Blume–Capel model on the flattened diamond lattice, with J₁, J₂, h and D

The infinite flattened diamond lattice has sites (0,0,0), (1,1,1), repeated with periods (0,0,4), (2,0,2) and (0,2,2), with metric R² = 7x² + 7y² + z². Each site has a spin S = 0 or ±1, and H = Σ J SᵢSⱼ + Σ D Sᵢ² − Σ h Sᵢ, counting each pair once, with couplings labelled by symmetry class.

class | R² | example | pairs per site
1 | 15 | (0,0,0) to (1,1,1) | 2
2 | 16 | (0,0,0) to (0,0,4) | 1

Bound the ground-state energy per site, E₀, for (J₁, J₂, h, D) = (3, 1, 5, 1), (3, 2, 16, 3) and (−4, 3, 2, 1).

With spatial averages M = ⟨S⟩, Q = ⟨S²⟩ and C = ⟨SᵢSⱼ⟩, the energy per site is E = 2J₁C₁ + J₂C₂ − hM + DQ. An inequality that holds in every state of a small cluster can be averaged over all the cluster's symmetry images. That makes it a linear constraint on these moments in any configuration, periodic or not. Below, a, b, c, … are the values on a cluster's sites, in order, and brackets give the classes of their pairs. Each step adds a constraint that the last optimum violates, and minimizes E again. The steps were picked from a wider search, with the final certificate known.

For (3, 1, 5, 1), E = −5M + Q + 6C₁ + C₂. Term by term, E ≥ −12 at the moments (M, Q, C₁, C₂) = (1, 0, −1, −1).
On the site a (0,0,0), the integer N = a has ⟨N⟩ = M and ⟨N²⟩ = Q, so N(N−1) ≥ 0 gives L₁ = −M + Q ≥ 0. It was −1 at the last optimum; now linear programming gives E ≥ −11 at (1, 1, −1, −1).
On (0,0,0), (1,1,1) [in class 1], (a+b)(a+b−1) ≥ 0 gives L₂ = −M + Q + C₁ ≥ 0. It was −1; now E ≥ −6 at (0, 1, −1, −1).
On the tetrahedron a (0,0,0), b (1,1,1), c (2,0,2), d (0,0,4) [ab, bc in class 1; ad in 2; ac, cd in a further class 4, with R² = 32], −2a − 4b − 2c + 4b² + 4ab + ac + ad + 4bc − cd ≥ −3 in all 3⁴ states, so L₃ = 3 − 8M + 4Q + 8C₁ + C₂ ≥ 0. It was −2; now E ≥ −19/4 at (−1/4, 1, −1, −1).
On the sites of L₂, (a+b)(a+b+1) ≥ 0 gives L₄ = M + Q + C₁ ≥ 0. It was −1/4; now E ≥ −37/8 at (−1/8, 1, −7/8, −1).
On (0,0,0), (0,0,4) [in class 2], (a+b)(a+b+1) ≥ 0 gives L₅ = M + Q + C₂ ≥ 0. It was −1/8; now E ≥ −78/17 at (−2/17, 1, −15/17, −15/17).
On a (0,0,0), b (1,1,1), c (2,0,2), d (1,−1,3), e (0,0,4), add these lines, whose means follow the arrows:
  ab + bc + cd + de → 4C₁
  ae → C₂
Over 3⁵ states the least sum is −3, so L₆ = 3 + 4C₁ + C₂ ≥ 0. It was −24/17; now E ≥ −17/4 at (1/4, 1, −1/2, −1).
On the sites of L₅, −a − b + ab ≥ −1 in all 3² states, so L₇ = 1 − 2M + C₂ ≥ 0. It was −1/2; now E ≥ −21/5 at (1/5, 1, −3/5, −3/5).
The certificate is E + 21/5 = (3/5)L₃ + (3/10)L₆ + (1/10)L₇ + (7/5)(1 − Q), in which no term is negative. From above, a search of periodic cells suggests S = −1 where z ≡ 0, 2 mod 5; otherwise S = +1 (10-site cell). Per cell SᵢSⱼ sums to −12 over 20 and −6 over 10 pairs, which matches the optimum, so E₀ = −21/5.
Relative to the ordering energy (a uniformly random configuration’s energy minus this one’s), 2/3 + 21/5 = 73/15, the gap went 160%, 140%, 37%, 11%, 8.7%, 8.0%, 1.0%, 0, and dropping one constraint reopens it to 16% (L₃), 8.0% (L₆) or 1.0% (L₇). For general couplings the multipliers are (J₁ − 2J₂ + h)/10 on L₃, (3J₁ + 4J₂ − 2h)/10 on L₆, (8J₂ + h − 4J₁)/10 on L₇ and (2J₁ − 4J₂ + 2h − 5D)/5 on (1 − Q). Varying h alone, the proof holds for 4 ≤ h ≤ 13/2. Below 4 the structure is beaten by S = −1 where x ≡ 1 mod 2; otherwise S = +1 (2-site cell), with moments (0, 1, −1, 1).

For (3, 2, 16, 3), E = −16M + 3Q + 6C₁ + 2C₂. With L₁ to L₇, E ≥ −11 at (1, 1, 0, 1).
On the sites of L₂, (a+b−1)(a+b−2) ≥ 0 gives L₈ = 1 − 3M + Q + C₁ ≥ 0. It was −1; now E ≥ −23/3 at (5/9, 1, −1/3, 1/9).
On the sites of L₂, −a − b + ab ≥ −1 in all 3² states, so L₉ = 1 − 2M + C₁ ≥ 0. It was −4/9; now E ≥ −13/2 at (1/2, 1/2, 0, 0).
On the sites of L₆, add:
  −3(a + b + c + d + e) → −15M
  a² + b² + c² + d² + e² → 5Q
  2(ab + bc + cd + de) → 8C₁
  2ae → 2C₂
Over 3⁵ states the least sum is −4, so L₁₀ = 4 − 15M + 5Q + 8C₁ + 2C₂ ≥ 0. It was −1; now E ≥ −31/5 at (3/5, 3/5, 1/5, 1/5).
The certificate is E + 31/5 = (3/2)L₁ + (7/5)L₇ + (18/5)L₉ + (3/10)L₁₀. Take S = 0 where z ≡ 0, 2 mod 5; otherwise S = +1 (10-site cell). Per cell SᵢSⱼ sums to 4 over 20 and 2 over 10 pairs, which matches the optimum, so E₀ = −31/5.
Relative to the ordering energy, 2 + 31/5 = 41/5, the gap went 59%, 18%, 3.7%, 0, and dropping one constraint reopens it to 34% (L₇), 7.9% (L₉) or 3.7% (L₁₀). Dropping just L₁ costs nothing. For general couplings the multipliers are (h + D − 4J₁ − 2J₂)/2 on L₁, (3J₂ + h − 4J₁ − D)/5 on L₇, (4h − 6J₁ − 8J₂ − 4D)/5 on L₉ and (4J₁ + 2J₂ − h + D)/10 on L₁₀. Varying h alone, the proof holds for 13 ≤ h ≤ 19. Below 13 the structure is beaten by S = −1 where z ≡ 0, 2 mod 5; otherwise S = +1 (10-site cell), with moments (1/5, 1, −3/5, −3/5). Above 19 it is beaten by S = +1 everywhere, with moments (1, 1, 1, 1).

For (−4, 3, 2, 1), E = −2M + Q − 8C₁ + 3C₂. With L₁ to L₁₀, E ≥ −10 at (0, 1, 1, −1).
On the sites of L₆, add:
  −(ab + bc + cd + de) → −4C₁
  ae → C₂
Over 3⁵ states the least sum is −3, so L₁₁ = 3 − 4C₁ + C₂ ≥ 0. It was −2; now E ≥ −27/4 at (1/4, 1/4, 5/8, −1/2).
On the sites of L₅, (a+b)(a+b−1) ≥ 0 gives L₁₂ = −M + Q + C₂ ≥ 0. It was −1/2; now E ≥ −13/2 at (1/2, 1/2, 3/4, 0).
On a (2,0,−2), b (0,0,0), c (1,1,1), d (2,0,2), e (0,0,4), add:
  2c − (a + e) − 2(b + d) → −4M
  2(b² + c² + d²) → 6Q
  −5(bc + cd) → −10C₁
  2(ad + be) → 4C₂
  2bd − (ab + de) → 0, in class 4
Over 3⁵ states the least sum is −4, so L₁₃ = 2 − 2M + 3Q − 5C₁ + 2C₂ ≥ 0. It was −5/4; now E ≥ −43/7 at (1/7, 6/7, 4/7, −5/7).
On a (0,0,−4), b (1,1,−3), c (2,0,−2), d (0,0,0), e (1,1,1), f (2,0,2), add:
  −(c + d) − 2(a + f) − 3(b + e) → −12M
  2(b² + e²) + a² + c² + d² + f² → 8Q
  −2(ab + ef) − 3(bc + de) → −10C₁
  4be + 2(ad + cf) → 8C₂
  ac + df − 2cd → 0, in class 4
Over 3⁶ states the least sum is −6, so L₁₄ = 3 − 6M + 4Q − 5C₁ + 4C₂ ≥ 0. It was −1/7; now E ≥ −55/9 at (1/9, 8/9, 5/9, −7/9).
On a (1,1,−3), b (2,0,−2), c (0,0,0), d (1,1,1), e (2,0,2), f (0,0,4), g (1,1,5), add:
  −(a + g) − 2d → −4M
  2d² → 2Q
  −(ab + fg) − 3(cd + de) → −8C₁
  2(ad + dg) → 4C₂
  2ce − (bc + ef) → 0, in class 4
Over 3⁷ states the least sum is −6, so L₁₅ = 3 − 2M + Q − 4C₁ + 2C₂ ≥ 0. It was −1/9; now E ≥ −6 at (1, 1, 1, 1).
The certificate is E + 6 = L₁₁ + L₁₅. Take S = +1 everywhere. Per cell SᵢSⱼ sums to 4 over 4 and 2 over 2 pairs, which matches the optimum, so E₀ = −6.
Relative to the ordering energy, 2/3 + 6 = 20/3, the gap went 60%, 11%, 7.5%, 2.1%, 1.7%, 0, and dropping one constraint reopens it to 23% (L₁₁) or 1.7% (L₁₅). For general couplings the multipliers are (9h − 8J₁ − 16J₂ − 2D)/2 on L₇, (7h − 8J₁ − 14J₂ − 2D)/2 on L₁₁, 2h − 2J₁ − 4J₂ on L₁₃ and 6J₁ + 12J₂ − 6h + D on L₁₅. Varying h alone, the proof holds for 2 ≤ h ≤ 13/6. Below 2 the structure is beaten by S = −1 where x + y − z ≡ 0, 1 mod 8; otherwise S = +1 (4-site cell), with moments (0, 1, 1/2, −1).

The searches whose results were kept took 0.9 s.